Bounding an observable with 2-RDM conditions: the valence electrons of the sulfonium ion with its S–H4 bond stretched to 2.35 Å

The sulfonium ion (H₃S⁺, SMILES [SH3+]), with its S–H4 bond stretched from 1.36 to 2.35 Å. Bond lengths in Å: S–H2, S–H3 1.36. We keep 8 electrons in 7 localized RHF/6-31G orbitals, and freeze the other 10. Filled in the mean field: 1 = σ(S–H2), 2 = σ(S–H3), 3 = sp(S), 4 = σ(S–H4). Empty: 5 = σ*(S–H4), 6 = σ*(S–H2), 7 = σ*(S–H3).

H = Σ h_pq E_pq + ½ Σ (pq|rs)(E_pq E_rs − δ_qr E_ps), where E_pq = a_p†a_q + b_p†b_q, and a and b annihilate up and down electrons. Our bounds are for this finite model, defined by these rounded integrals, with h_pq = h_qp, (pq|rs) = (qp|rs) = (rs|pq) and all others zero. Repulsion integrals under 15 were replaced by their mean field. All energies are in millihartree.
h11 = −3712, h22 = −3712, h33 = −3712, h44 = −3164, h55 = −2551, h66 = −2907, h77 = −2907, h12 = −165, h13 = −200, h14 = −95, h16 = −350, h17 = −35, h23 = −200, h24 = −95, h26 = −35, h27 = −350, h34 = −123, h35 = −45, h36 = −92, h37 = −92, h45 = −587, h56 = −3, h57 = −3, h67 = 50
(11|11) = 602, (11|22) = 369, (11|33) = 383, (11|44) = 340, (11|55) = 266, (11|66) = 541, (11|77) = 347, (22|22) = 602, (22|33) = 383, (22|44) = 340, (22|55) = 266, (22|66) = 347, (22|77) = 541, (33|33) = 600, (33|44) = 375, (33|55) = 289, (33|66) = 375, (33|77) = 375, (44|44) = 417, (44|55) = 390, (44|66) = 320, (44|77) = 320, (55|55) = 507, (55|66) = 253, (55|77) = 253, (66|66) = 540, (66|77) = 327, (77|77) = 540
(12|12) = 18, (13|13) = 27, (14|14) = 19, (16|16) = 142, (17|17) = 16, (23|23) = 27, (24|24) = 19, (26|26) = 16, (27|27) = 142, (34|34) = 45, (35|35) = 26, (36|36) = 41, (37|37) = 41, (45|45) = 134
(11|12) = 21, (11|13) = 35, (11|14) = 16, (11|16) = −41, (11|26) = 26, (11|27) = 67, (11|36) = 56, (11|45) = 92, (22|12) = 21, (22|16) = 67, (22|17) = 26, (22|23) = 35, (22|24) = 16, (22|27) = −41, (22|37) = 56, (22|45) = 92, (33|16) = 95, (33|17) = −17, (33|26) = −17, (33|27) = 95, (33|36) = −19, (33|37) = −19, (33|45) = 117, (33|67) = −23, (44|14) = 15, (44|16) = 56, (44|24) = 15, (44|27) = 56, (44|34) = 32, (44|35) = 22, (44|45) = 22, (55|15) = 15, (55|16) = 36, (55|25) = 15, (55|27) = 36, (55|34) = 19, (55|35) = 20, (55|45) = −104, (66|13) = 15, (66|16) = −76, (66|26) = 19, (66|27) = 59, (66|36) = 40, (66|45) = 82, (77|16) = 59, (77|17) = 19, (77|23) = 15, (77|27) = −76, (77|37) = 40, (77|45) = 82
(12|17) = 15, (12|26) = 15, (13|36) = 29, (13|37) = −15, (16|27) = 25, (16|36) = −16, (16|45) = 29, (23|36) = −15, (23|37) = 29, (27|37) = −16, (27|45) = 29, (34|35) = 34, (36|37) = −17

We want two-sided bounds on A = E54, the one-electron density matrix element between σ(S–H4) and σ*(S–H4), in the lowest singlet. Which conditions matter for it? The variational 2-RDM (two-electron reduced density matrix) lower bound, or bootstrap, is a semidefinite program. Its unknowns are the one- and two-body moments (expectation values), and it minimizes ⟨H⟩ under conditions that the true state meets. The moments that it finds, the minimizer, need not be those of any state. They can be taken real, and averaged over spin rotations. We start with the sum rules ⟨N⟩ = 8, ⟨E_pq N⟩ = 8⟨E_pq⟩ and ⟨S²⟩ = 0, and with ⟨O†O⟩ ≥ 0 for every O that removes two electrons (the P condition), adds two (Q) or moves one (G). To bound A, we minimize ⟨A⟩ or ⟨−A⟩ instead, with the ceiling ⟨H⟩ ≤ −18013.59, which is just above the energy of multireference CISD (up to two electrons moved from 2222000, 2220200 or 2221100). We build several such CI states with the help of the exact eigenvector, and pick one with a small error. At each step we try further conditions, going on to larger ones, up to a limit, if none gains much. We shortlist them by their results, and from that list keep the cheapest that narrows the range at least half as much as the best. Tables also give the gain in the energy bound.

For orbital 1, say, α1 = a1†a1, β1 = b1†b1, α1′ = 1 − α1, n1 = E11, m1 = 2 − n1, S1 is its spin, and s1 and d1 project on single and double occupation. A configuration lists the number of electrons in each orbital. We compare with a trial state, here the lowest singlet eigenvector, at −18014.619. Its main configurations, with their weights rounded down, are 2222000 83.9%, 2220200 9.0%, 2221100 3.1%, 0222020 0.97%, 2022002 0.97%, 2212100 0.22%. Numbers are computed in floating point unless they are called proved. Proved bounds are rounded outwards. Unproved energies and gains can be off by 1 in their last digit, as we round them so that they add up. Working uses the printed numbers, an expectation value given without working uses the unrounded moments, and a 0 may be a small number rounded.

The trial state has ⟨A⟩ = −0.1551. Adding λA to H, made Hermitian, would change its energy by λ⟨A⟩ − ½χλ² to second order, with χ = 1.05 per hartree. So actual states with a small extra energy g can shift ⟨A⟩ by about √(2χg). P, Q and G bound the energy by −18018.523, which is g = 4.933 below the ceiling, and that suggests a range of ±0.1018. Diagonalizing H + λA for all λ shows that actual singlet states within that g shift it by −0.0973 and +0.1117 at most.

Step 1. The range is −0.2516 to −0.0427, a width of 0.2089. We always look at the end that is further from the trial state's value. Here that is the upper end, the minimizer of ⟨−A⟩. We show a few of the moments, rounded, in units of 10⁻⁴. We mostly pick ones that differ a lot from the trial state's, or that A or a test below depends on.
moment | meaning | trial state | minimizer
m4 | holes in σ(S–H4) | 2256 | 1678
S4·S5 | spin correlation of σ(S–H4) and σ*(S–H4) | −257 | −47
S5·S7 | spin correlation of σ*(S–H4) and σ*(S–H3) | 0 | 12
E54 | an electron from σ(S–H4) to σ*(S–H4) | −1551 | −427
E76² | a pair from σ*(S–H2) to σ*(S–H3) | 55 | 151
E54m4 | an electron from σ(S–H4) to σ*(S–H4), times holes in σ(S–H4) | 783 | 225
E61E54 | electrons from σ(S–H2) to σ*(S–H2) and from σ(S–H4) to σ*(S–H4) | −565 | −818
Against the trial state, the minimizer changes the terms of H that move no electrons by −6.83. Among the others, it saves most on moving two electrons from σ(S–H2) and σ(S–H4) to σ*(S–H4) and σ*(S–H2) (−1.47), then two electrons from σ(S–H3) and σ(S–H4) to σ*(S–H4) and σ*(S–H3) (−1.47), then a pair from σ(S–H2) to σ*(S–H2) (−1.02).
With K = n5 + n6 + n7 electrons excited, ⟨K(K − 1)⟩/⟨K⟩ would be 1 for double excitations alone. It is 0.98 in the trial state and 1.90 in the minimizer, whose excitations come in larger bunches.

In the first two steps we search separately for broken equations ⟨[H, E_pq]⟩ = 0, and may reserve a numbered test for one of them, even if other kinds of test promise more. To find the other numbered tests, we scan thousands of simple inequalities at the minimizer, and pick a few that it breaks, favouring short ones with a large estimated gain. For contrast, we sometimes add one that it meets.

(1) An eigenstate's energy doesn't change to first order when σ*(S–H4) is rotated into σ(S–H4), so ⟨[H, E45]⟩ = 0. We write out the commutator's largest terms, with the moments as plain numbers, and add the others last.
⟨[H, E45]⟩ = ⟨126 E54² − 63 m4n5 + 107 n5 − 443 E54 − 208 d5 − 6 + 184 m1 + …⟩ = 126(−0.5246) − 63(0.3293) + 107(0.1845) − 443(−0.0427) − 208(0.084) − 6 + 184(0.0322) + 0.15 ≈ −65.59, which is impossible.

(2) The spin of σ*(S–H4) can couple to σ*(S–H3) only while that holds one electron, and S5·S7 is −¾ in a singlet and ¼ in a triplet. So S5·S7 ≤ ¼ s7.
⟨¼ s7 − S5·S7⟩ = ¼(15) − 12 = −8.25, which is impossible. The trial state gives 5.6.

Erdahl's T2 condition is ⟨O†O + OO†⟩ ≥ 0 for any sum O of products of a creator followed by two annihilators. The three-body terms cancel.
(3) This tests the amplitude for moving a pair from σ*(S–H2) to σ*(S–H3) with the T2 operators u = b6†b2a6, v = a7†a1a6 and w = b6†a1b7, writing (u,v) for ⟨u†v + vu†⟩.
(u,u) = ⟨β2α6β6′ + β2′α6′β6⟩ = ⟨α6 − β2′α6 + β2′β6 − α6β6⟩ = 168 − 39 + 41 − 160 = 10
(v,v) = ⟨α1α6α7′ + α1′α6′α7⟩ = ⟨α6 − α1′α6 + α1′α7 − α6α7⟩ = 168 − 151 + 41 − 42 = 16
(w,w) = ⟨α1β6′β7 + α1′β6β7′⟩ = ⟨β7 + α1′β6 − α1′β7 − β6β7⟩ = 168 + 145 − 39 − 42 = 232
(u,v) = ⟨a7†b2†b6a1⟩ = 3
(u,w) = ⟨−a1†b7†b2a6⟩ = −42
(v,w) = ⟨a7†b7†b6a6⟩ = 76
For O = 2u − 2v + w, (O,O) = 4(10) + 4(16) + 232 − 8(3) + 4(−42) − 4(76) = −160, which is impossible. The trial state gives 171.

T1 is like T2, but for products of three annihilators. Three sets in braces give the orbitals for each of O's three factors. Doublet or quartet limits O to that spin. We can ask that a few orbitals have a positive reduced density matrix, with only the electron numbers and spins that the other orbitals can complete. Its higher moments are new unknowns, shared with any other condition on those orbitals. A triangle inequality says that the probabilities of an occupation pattern on three spin orbitals and of its opposite have a nonnegative sum. The Brillouin conditions are ⟨[H, E_pq]⟩ = 0, which holds in any eigenstate. The stability condition is ⟨[O†, [H, O]]⟩ ≥ 0 for every combination O of the E_pq, which keeps N and S and so can't lower the energy.
A condition's cost is its number of Lagrange multipliers: one for an equation or inequality, and r(r + 1)/2 for each spin block with r rows, which makes 3724 for P, Q and G.
To search for good orbitals for a type of condition, we estimate the gains of many choices for the end that we look at, solve with up to three of the most promising, and list the best for that end. Other candidates may just take the orbitals of a numbered test. In all we solve with 16 conditions, and list 10. From a long list like this one we also drop some at random, but never the best of all for that end.
condition | cost | energy gain | least ⟨A⟩ | greatest ⟨A⟩ | width
(1) alone | 1 | 0.000 | −0.1823 | −0.1061 | 0.0762
(3) alone | 1 | 0.071 | −0.2510 | −0.0438 | 0.2072
density matrix of {5,7} | 15 | 0.005 | −0.2516 | −0.0428 | 0.2088
Brillouin conditions | 21 | 0.000 | −0.1768 | −0.1113 | 0.0655
(2) for every choice of orbitals | 42 | 0.010 | −0.2516 | −0.0429 | 0.2087
T2 on {6,7}†{1,2}{6,7} | 172 | 0.114 | −0.2506 | −0.0444 | 0.2062
density matrices of {2,3,7} and {2,6,7} | 210 | 0.342 | −0.2489 | −0.0487 | 0.2002
doublet T1 on {1,2}{6,7}{1,2,3,6} | 253 | 0.417 | −0.2474 | −0.0483 | 0.1991
all triangle inequalities | 728 | 0.000 | −0.2516 | −0.0428 | 0.2088
stability condition | 1225 | 0.000 | −0.2516 | −0.0427 | 0.2089
The Brillouin conditions close 0% of the energy gap, but 69% of the range. We keep (1) alone.

Step 2. We look at the upper end, the minimizer of ⟨−A⟩.
moment | meaning | trial state | minimizer
m4 | holes in σ(S–H4) | 2256 | 1568
m2n7 | holes in σ(S–H3) times electrons in σ*(S–H3) | 506 | 627
m4n5 | holes in σ(S–H4) times electrons in σ*(S–H4) | 4167 | 2899
E31 | an electron from σ(S–H2) to sp(S) | 42 | 97
E54 | an electron from σ(S–H4) to σ*(S–H4) | −1551 | −1061
⟨K(K − 1)⟩/⟨K⟩ is 1.71, against 0.98 in the trial state.

(4) X = α5 + β5 − β3′ − β4′ takes integer values, so X(X − 1) ≥ 0.
⟨½X(X − 1)⟩ = ⟨β3′ + β4′ + β3′β4′ − β3′α5 − β3′β5 − β4′α5 − β4′β5 + α5β5⟩ = 124 + 784 + 22 − 72 − 115 − 666 − 784 + 691 = −16, which is impossible. The trial state gives 40.

(5) An orbital that is empty or doubly occupied acts as a spin ½ (Anderson's pseudospin), which adding a pair flips. W = ¼[(n6 − 1)(n7 − 1) + (E67² + E76²)] is a product of the pseudospins of σ*(S–H2) and σ*(S–H3). It is ¼ or −¾ if neither is singly occupied, and otherwise 0. So W ≤ ¼(1 − s7).
⟨¼(1 − s7) − W⟩ = ⟨¼ n6 + ½ d7 − ¼ n6n7 − ½ E76²⟩ = ¼(354) + ½(167) − ¼(211) − ½(155) ≈ 42, so it holds. The trial state gives 111.

(6) This tests the amplitude for moving a pair from σ(S–H3) to sp(S) with the T1 operators u = a2b2a7, v = a2a7b7 and w = a3b3a7.
(u,u) = ⟨α2β2α7 + α2′β2′α7′⟩ = ⟨α7 + α2′β2′ − α2′α7 − β2′α7⟩ = 177 + 140 − 162 − 152 = 3
(v,v) = ⟨α2α7β7 + α2′α7′β7′⟩ = ⟨α2′ − α2′α7 − α2′β7 + α7β7⟩ = 181 − 162 − 152 + 167 = 34
(w,w) = ⟨α3β3α7 + α3′β3′α7′⟩ = ⟨α7 + α3′β3′ − α3′α7 − β3′α7⟩ = 177 + 64 − 47 − 48 = 146
(u,v) = ⟨b7†b2α2′ − b7†b2α7⟩ = 8 − 18 = −10
(u,w) = ⟨a3†b3†b2a2⟩ = 47
(v,w) = ⟨−a2†b7†b3a3⟩ = 14
For O = 3u + v − w, (O,O) = 9(3) + 34 + 146 + 6(−10) − 6(47) − 2(14) = −163, which is impossible. The trial state gives 65.

Braces limit O to some orbitals.
We solve with 15 conditions, and list 10.
condition | cost | energy gain | least ⟨A⟩ | greatest ⟨A⟩ | width
(6) alone | 1 | 0.072 | −0.1823 | −0.1074 | 0.0749
(5) alone | 1 | 0.000 | −0.1823 | −0.1061 | 0.0762
(4) alone | 1 | 0.000 | −0.1823 | −0.1064 | 0.0759
Brillouin conditions | 21 | 0.000 | −0.1768 | −0.1113 | 0.0655
T1 on {2,3,7} | 37 | 0.131 | −0.1823 | −0.1081 | 0.0742
(4) for every choice of orbitals | 105 | 0.000 | −0.1823 | −0.1064 | 0.0759
T1 on {2,3,6,7} | 220 | 0.342 | −0.1819 | −0.1100 | 0.0719
density matrices of {1,3,6}, {2,3,7} and {2,6,7} | 315 | 0.548 | −0.1816 | −0.1136 | 0.0680
T2 on {1,2,6,7}†{6,7}{1,2,6} | 1200 | 0.261 | −0.1816 | −0.1094 | 0.0722
T1 on {6,7}{1,2,3,4,6}{1,2,3,6,7} | 1312 | 1.237 | −0.1800 | −0.1185 | 0.0615
The Brillouin conditions close 0% of the energy gap, and 14% of the range. We keep the Brillouin conditions.

Step 3. We look at the upper end, the minimizer of ⟨−A⟩.
moment | meaning | trial state | minimizer
m4 | holes in σ(S–H4) | 2256 | 1629
m2n7 | holes in σ(S–H3) times electrons in σ*(S–H3) | 506 | 637
n6n7 | electrons in σ*(S–H2) times electrons in σ*(S–H3) | 19 | 219
E54 | an electron from σ(S–H4) to σ*(S–H4) | −1551 | −1113
E61E54 | electrons from σ(S–H2) to σ*(S–H2) and from σ(S–H4) to σ*(S–H4) | −565 | −889
⟨K(K − 1)⟩/⟨K⟩ is 1.64, against 0.98 in the trial state.

(7) This tests the amplitude for moving a pair from σ(S–H2) to σ(S–H3) with the T1 operators u = a2b2a7, v = a1b1a7 and w = a3b3a7.
(u,u) = ⟨α2β2α7 + α2′β2′α7′⟩ = ⟨α7 + α2′β2′ − α2′α7 − β2′α7⟩ = 179 + 142 − 164 − 155 = 2
(v,v) = ⟨α1β1α7 + α1′β1′α7′⟩ = ⟨α7 + α1′β1′ − α1′α7 − β1′α7⟩ = 179 + 142 − 53 − 51 = 217
(w,w) = ⟨α3β3α7 + α3′β3′α7′⟩ = ⟨α7 + α3′β3′ − α3′α7 − β3′α7⟩ = 179 + 68 − 50 − 51 = 146
(u,v) = ⟨a2†b2†b1a1⟩ = 57
(u,w) = ⟨a3†b3†b2a2⟩ = 49
(v,w) = ⟨a3†b3†b1a1⟩ = 49
For O = 5u − v − w, (O,O) = 25(2) + 217 + 146 − 10(57) − 10(49) + 2(49) = −549, which is impossible. The trial state gives 247.

(8) This tests the amplitude for moving a pair from σ*(S–H2) to σ*(S–H3) with the T2 operators u = a6†a2a7, v = b7†b1a7 and w = b7†a2b6.
(u,u) = ⟨α2α6′α7 + α2′α6α7′⟩ = ⟨α7 + α2′α6 − α2′α7 − α6α7⟩ = 179 + 53 − 164 − 54 = 14
(v,v) = ⟨β1α7β7′ + β1′α7′β7⟩ = ⟨α7 − β1′α7 + β1′β7 − α7β7⟩ = 179 − 51 + 53 − 170 = 11
(w,w) = ⟨α2β6β7′ + α2′β6′β7⟩ = ⟨β6 − α2′β6 + α2′β7 − β6β7⟩ = 179 − 51 + 155 − 54 = 229
(u,v) = ⟨a2†b7†b1a6⟩ = 1
(u,w) = ⟨a7†b7†b6a6⟩ = 79
(v,w) = ⟨−a7†b1†b6a2⟩ = −42
For O = 4u − 3v − 2w, (O,O) = 16(14) + 9(11) + 4(229) − 24(1) − 16(79) + 12(−42) = −553, which is impossible. The trial state gives 712.

T2′ extends T2 by letting each of its two squares add its own single annihilators, on any of the same orbitals, to O.
We solve with 11 conditions, and list 6.
condition | cost | energy gain | least ⟨A⟩ | greatest ⟨A⟩ | width
(8) with any coefficients | 6 | 0.079 | −0.1768 | −0.1122 | 0.0646
T1 on {7}{1,2,3}{1,2,3} | 51 | 0.208 | −0.1767 | −0.1133 | 0.0634
density matrix of {1,3,6} | 105 | 0.205 | −0.1767 | −0.1147 | 0.0620
T1 on {3,6,7}{1,2,3,6}{1,2,6,7} | 796 | 1.126 | −0.1752 | −0.1221 | 0.0531
density matrices of {1,2,6,7} and {2,3,6,7} | 1804 | 1.199 | −0.1749 | −0.1249 | 0.0500
T2′ on {1,2,6,7}†{6,7}{1,2,6,7} | 1806 | 0.370 | −0.1760 | −0.1154 | 0.0606
We keep T1 on {3,6,7}{1,2,3,6}{1,2,6,7}.

Step 4. We look at the upper end, the minimizer of ⟨−A⟩.
moment | meaning | trial state | minimizer
m4 | holes in σ(S–H4) | 2256 | 1654
n5 | electrons in σ*(S–H4) | 2335 | 1816
m4n6 | holes in σ(S–H4) times electrons in σ*(S–H2) | 78 | 366
E54 | an electron from σ(S–H4) to σ*(S–H4) | −1551 | −1221
E61E54 | electrons from σ(S–H2) to σ*(S–H2) and from σ(S–H4) to σ*(S–H4) | −565 | −862
⟨K(K − 1)⟩/⟨K⟩ is 1.63, against 0.98 in the trial state.

(9) X = β4′ + α5 − α4′ takes integer values, so X(X − 1) ≥ 0.
⟨½X(X − 1)⟩ = ⟨α4′ − α4′β4′ − α4′α5 + β4′α5⟩ = 827 − 684 − 823 + 677 = −3, which is impossible. The trial state gives 22.3.

(10) This tests the amplitude for moving an electron from σ(S–H2) to sp(S) with the T1 operators u = a1b4a6, v = a1b5a6 and w = a3b4a6.
(u,u) = ⟨α1β4α6 + α1′β4′α6′⟩ = ⟨α6 + α1′β4′ − α1′α6 − β4′α6⟩ = 173 + 74 − 154 − 90 = 3
(v,v) = ⟨α1β5α6 + α1′β5′α6′⟩ = ⟨α1′ − α1′β5 − α1′α6 + β5α6⟩ = 171 − 96 − 154 + 109 = 30
(w,w) = ⟨α3β4α6 + α3′β4′α6′⟩ = ⟨α6 + α3′β4′ − α3′α6 − β4′α6⟩ = 173 + 26 − 34 − 90 = 75
(u,v) = ⟨−b5†b4α1′ + b5†b4α6⟩ = −54 + 42 = −12
(u,w) = ⟨−a3†a1β4′ + a3†a1α6⟩ = −10 + 35 = 25
(v,w) = ⟨a1†b5†b4a3⟩ = 6
For O = 3u + v − w, (O,O) = 9(3) + 30 + 75 + 6(−12) − 6(25) − 2(6) = −102, which is impossible. The trial state gives 91.

We solve with 21 conditions, and list 10.
condition | cost | energy gain | least ⟨A⟩ | greatest ⟨A⟩ | width
(10) with any coefficients | 6 | 0.000 | −0.1752 | −0.1222 | 0.0530
density matrix of {4,5} | 15 | 0.053 | −0.1752 | −0.1234 | 0.0518
T1 on {6}{1,3}{4,5} | 46 | 0.025 | −0.1752 | −0.1225 | 0.0527
quartet T2 on {1,2,4,5} | 300 | 0.280 | −0.1744 | −0.1248 | 0.0496
doublet T2 on {1,4,5}†{4,5}{1,2,4,5} | 666 | 0.109 | −0.1746 | −0.1225 | 0.0521
T2′ on {1,2,3,4,5}†{5}{1,2,3,4} | 1485 | 0.288 | −0.1746 | −0.1247 | 0.0499
density matrices of {1,2,4,5} and {3,4,5,7} | 1804 | 0.780 | −0.1725 | −0.1267 | 0.0458
T2′ on {1,2,3,4,5}†{1,4,5}{2,4,5} | 3705 | 0.521 | −0.1731 | −0.1252 | 0.0479
quartet T2 on {1,2,3,4,5,7} | 4095 | 0.853 | −0.1719 | −0.1283 | 0.0436
all of T1 | 6958 | 1.568 | −0.1696 | −0.1318 | 0.0378
We keep quartet T2 on {1,2,3,4,5,7}.

Step 5. We look at the upper end, the minimizer of ⟨−A⟩.
moment | meaning | trial state | minimizer
m4 | holes in σ(S–H4) | 2256 | 1662
n5 | electrons in σ*(S–H4) | 2335 | 1780
E54 | an electron from σ(S–H4) to σ*(S–H4) | −1551 | −1283
E61E54 | electrons from σ(S–H2) to σ*(S–H2) and from σ(S–H4) to σ*(S–H4) | −565 | −841
E72E54 | electrons from σ(S–H3) to σ*(S–H3) and from σ(S–H4) to σ*(S–H4) | −565 | −810
⟨K(K − 1)⟩/⟨K⟩ is 1.39, against 0.98 in the trial state.

We solve with 13 conditions, and list 9.
condition | cost | energy gain | least ⟨A⟩ | greatest ⟨A⟩ | width
T2′ on {1,5,6} | 606 | 0.000 | −0.1719 | −0.1283 | 0.0436
all triangle inequalities | 728 | 0.000 | −0.1719 | −0.1283 | 0.0436
quartet T2 on {1,2,3,4,5,6,7}†{1,5,6}{4,5,6} | 903 | 0.135 | −0.1712 | −0.1287 | 0.0425
density matrices of {1,4,5,6} and {2,4,5,7} | 1804 | 0.297 | −0.1705 | −0.1303 | 0.0402
T2 on {4,5,6,7}†{6,7}{1,2,4,5,6} | 3592 | 0.106 | −0.1718 | −0.1285 | 0.0433
T1 on {1,2,6,7}{1,5,6,7}{1,2,3,4,6,7} | 3868 | 0.142 | −0.1716 | −0.1293 | 0.0423
all of T1 | 6958 | 0.842 | −0.1691 | −0.1326 | 0.0365
quartet T2 on {1,2,3,5,6,7}†{1,3,4,5,6,7}{2,3,4,5,6,7} | 8001 | 0.425 | −0.1706 | −0.1313 | 0.0393
T2 on {2,3,4,5,6,7}†{1,4,6}{1,3,5,6} | 8745 | 0.199 | −0.1711 | −0.1293 | 0.0418
We keep all of T1.

In one more step we solve with 13 conditions, but the one that we would keep narrows the range by only 4%. We stop without it.

For comparison, we add whole conditions to P, Q and G in place of ours.
condition | cost | energy gap | width | width with the Brillouin conditions too
all of T1 | 6958 | 1.210 | 0.1387 | 0.0379
all of T2′ | 74781 | 0.134 | 0.0995 | 0.0256

For the conditions that we kept, the Lagrange multipliers write A and −A as constants plus terms with nonnegative expectation values (sum-of-squares certificates, too long to print). Rounding them and the trial state, checking in exact arithmetic and rounding the result outwards proves −0.1691 ≤ ⟨A⟩ ≤ −0.1326.